Particular solutions in a notched pentagon

The vertices are A(2, 0), B(7, 5), C(2, 7), D(0, 1) and E(3, 4), anticlockwise. Enclose the lowest eigenvalues of the continuum −∇² with hard walls.

Bounds are rounded outwards (lower ones down, upper ones up), and the relative error ε is rounded up.

In polar coordinates about a corner, with θ = 0 on the next side and continuous across the polygon, write [ν] = J_ν(1.26r) sin νθ. If ν is a multiple of 180°/angle, this vanishes on both adjacent sides. The sum u of the terms below solves −∇²u = 1.26²u exactly, and is fitted to be small on the walls. Every fit starts from an accurate finite-element estimate of the level.

corner | angle | terms | r, θ at (4, 4.5) | value there
A | 30.96° | −0.57[5.813] | 4.924, 21.0° | −0.141
B | 66.80° | −0.03[2.695] + 0.01[5.389] | 3.041, 31.3° | −0.013
C | 86.63° | −0.04[4.155] | 3.202, 57.1° | 0.009
D | 26.57° | −1.13[6.776] | 5.315, −3.8° | 0.112
E | 329.04° | 1.38[0.547] + 0.22[1.094] − 0.57[1.641] + 0.02[2.188] + 0.35[2.735] − 0.14[3.282] + 0.63[3.829] + 0.06[4.376] − 0.89[4.923] | 1.118, 130.6° | 1.028

side | u at its midpoint, corner by corner | proved bound on its size along the side
AB | 0.004 + 0.005 = 0.009 | 0.036
BC | −0.132 − 0.134 + 0.273 = 0.007 | 0.036
CD | 0.029 + 0.009 − 0.074 = −0.036 | 0.037
DE | 0.0064 + 0.0043 − 0.0120 = −0.0013 | 0.019
EA | 0.0001 − 0.0131 + 0.0033 = −0.0097 | 0.015

On the disc of radius 1.1 about (4, 4.5), the angular mean of u is 0.995 J₀(1.26r), whose square integrates to 0.995²π×1.1²(J₀² + J₁²), with J₀ = 0.574 and J₁ = 0.539 at the rim. So ‖u‖ ≥ 1.52. Then ε = (wall maximum)√area/‖u‖ ≤ 0.037√20/1.52 ≤ 0.11, and Moler–Payne puts a level between 1.26²/(1 ± ε), in [1.43, 1.79]. It is λ₁, since finite elements prove λ₂ ≥ 2.76. Longer sums, with the wavenumber refitted, give:

terms | relative error ε | lower | upper | time
16 | 0.079 | 1.48 | 1.74 | 0.2 s
24 | 0.014 | 1.580 | 1.626 | 0.4 s
32 | 0.0019 | 1.5997 | 1.6059 | 0.5 s
40 | 0.00079 | 1.6015 | 1.6041 | 0.4 s
48 | 0.00026 | 1.60238 | 1.60322 | 0.7 s

With one corner left out and all 32 terms placed at the others, ε is useless without E (ν = 0.547), 0.0019 without D (ν = 6.776), 0.0013 without A (ν = 5.813), 0.0013 without B (ν = 2.695) and 0.00079 without C (ν = 2.078).

Higher levels are enclosed in the same way, and numbered by finite-element bounds on their neighbours.

level | the one before ≤ | the next ≥ | ε, 48 terms | enclosure
2 | 1.61 | 3.94 | 6.3×10⁻⁵ | 2.79652 to 2.79688
3 | 2.80 | 4.72 | 0.00032 | 4.0108 to 4.0134
4 | 4.02 | 5.45 | 0.00025 | 4.7981 to 4.8006